Grand potential of free fermions on the square-centred square–octagon lattice at T = 1

The infinite square-centred square–octagon lattice has sites A to E in each cell (r₁,r₂). The bonds are A–B, A–C, A–D, A–E(0,−1), B–C, B–D(−1,0), B–E, C–D, C–E, D–E and their translates, where a bare letter means cell 0. Spinless fermions hop with the one-particle matrix h, whose elements are −1 on every bond, with site energies −1 on A, B, D, E and 1 on C measured from the chemical potential. With Boltzmann's constant 1, bound W = −3/10 − T ln 2 − Ω, where Ω is the grand potential per site.

Bounds are rounded outwards (lower ones down, upper ones up), and the gaps between them come from the printed numbers.

Over h's eigenvalues ε, Ω = ⟨ε⟩/2 − T⟨ln 2cosh(ε/2T)⟩. So W is the mean of g(x) = ln cosh((1/2)√x) over the spectrum of x = h². As a sum of T ln(1 + x/ν²) over Matsubara frequencies ν, g has derivatives of alternating sign. The largest absolute row sum of h is 5, so x ≤ 25.

Summing the squares in a row of hᵏ gives the diagonal of h²ᵏ.
At A, B, D and E, h²: 5×1² = 5; h⁴: 5² + 3×3² + 2×2² + 5×1² = 65; h⁶: 15² + 2×14² + 12² + 11² + 10² + 4×4² + 3×3² + 8×1² = 1081.
At C, h²: 5×1² = 5; h⁴: 5² + 4×2² + 4×1² = 45; h⁶: 4×12² + 5×3² + 12×1² = 633; h⁸: 45² + 4×42² + 4×18² + 8×5² + 4×4² + 4×3² + 8×1² = 10685.

For k = 0, 1, …, the moments mₖ = ⟨xᵏ⟩ begin 1, 5, 61, 4957/5, 17549, 321649, 30132341/5, 574451441/5. The means of (25 − x)xᵏ begin 20, 64, 2668/5, 7236, 117076, 10073784/5.

A Gauss, Radau or Lobatto rule replaces the spectrum by a few weighted nodes with the same moments up to order K, fixing none, one or both ends of x's range as nodes. The others are the roots of a polynomial that is orthogonal under the weight which vanishes at those ends. The rule integrates a Hermite interpolant of g, whose remainder has one sign, so rules with a node at 0 give lower bounds and the others upper bounds.
K = 1: Lobatto gives (4/5) g(0) + (1/5) g(25), so W ≥ 0.362.
   Gauss gives g(5), so W ≤ 0.527.
K = 2: Radau gives (36/61) g(0) + (25/61) g(61/5), so W ≥ 0.443.
   Radau gives (100/109) g(16/5) + (9/109) g(25) ≈ 0.3265 + 0.1497, so W ≤ 0.477.
K = 3: Lobatto gives 0.4930 g(0) + 0.46068 g(667/80) + (309/6665) g(25) ≈ 0 + 0.37076 + 0.08408, so W ≥ 0.4548.
   Gauss, from the roots of 15x² − 286x + 515, gives 0.8014 g(2.013) + 0.198583 g(17.0534) ≈ 0.1867 + 0.2756, so W ≤ 0.4623.
K = 4: Radau, from the roots of 7725x² − 170435x + 547594, gives 0.30432 g(0) + 0.53544 g(3.9036) + 0.16024 g(18.16) ≈ 0 + 0.2273 + 0.2326, so W ≥ 0.4599.
   Radau, from the roots of 10275x² − 172765x + 278711, gives 0.771375 g(1.80755) + 0.21113 g(15.007) + 0.017494 g(25) ≈ 0.16255 + 0.26694 + 0.03173, so W ≤ 0.4613.
K = 5: Lobatto, from the roots of 278711x² − 5674585x + 15800090, gives 0.2571 g(0) + 0.56292 g(3.3285) + 0.172379 g(17.0316) + 0.007617 g(25) ≈ 0 + 0.20750 + 0.23897 + 0.01381, so W ≥ 0.46028.
   Gauss, from the roots of 208305x³ − 5930475x² + 40213930x − 45824252, gives 0.680205 g(1.42334) + 0.18741 g(8.2012) + 0.13238 g(18.846) ≈ 0.11446 + 0.14885 + 0.19730, so W ≤ 0.46061.

Gaps are relative to the last row's midpoint, W ≈ 0.460, and K = 9 is skipped.
K | W ≥ | W ≤ | gap/W
6 | 0.460399 | 0.460484 | 0.018%
7 | 0.460413 | 0.460431 | 0.0039%
8 | 0.4604221 | 0.4604265 | 0.00096%
10 | 0.46042429 | 0.46042458 | 6.3×10⁻⁵%
These rules and 20 exact moments took 0.2 s. The high-temperature series begins 5/8 − 61/192 + 4957/14400 − 42619/92160 ≈ 0.1891, with growing terms from the second on. Over a range of T, K = 8 gives:
T | W ≥ | W ≤
4 | 0.151596 | 0.151597
2 | 0.280896 | 0.280897
1 | 0.460422 | 0.460427
1/2 | 0.64066 | 0.64126
1/4 | 0.7693 | 0.7764

Now reverse the hopping's sign on the D–E bonds.
At A and B, h²: 5×1² = 5; h⁴: 5² + 2×3² + 2×2² + 6×1² = 57; h⁶: 15² + 12² + 3×10² + 3×4² + 3² + 2² + 11×1² = 741.
At C, h²: 5×1² = 5; h⁴: 5² + 2×2² + 4×1² = 37; h⁶: 2×10² + 2×8² + 2×3² + 15×1² = 361.
At D and E, h²: 5×1² = 5; h⁴: 5² + 3² + 2² + 7×1² = 45; h⁶: 11² + 2×10² + 8² + 6² + 3×4² + 2×3² + 2² + 10×1² = 501.
The moments become 1, 5, 241/5, 569, 37057/5, 101409, …, first differing at m₂. With the same K for both models, it takes K = 3 to prove that this lowers Ω, by W ≥ 0.4734 against the old bound, W ≤ 0.4623.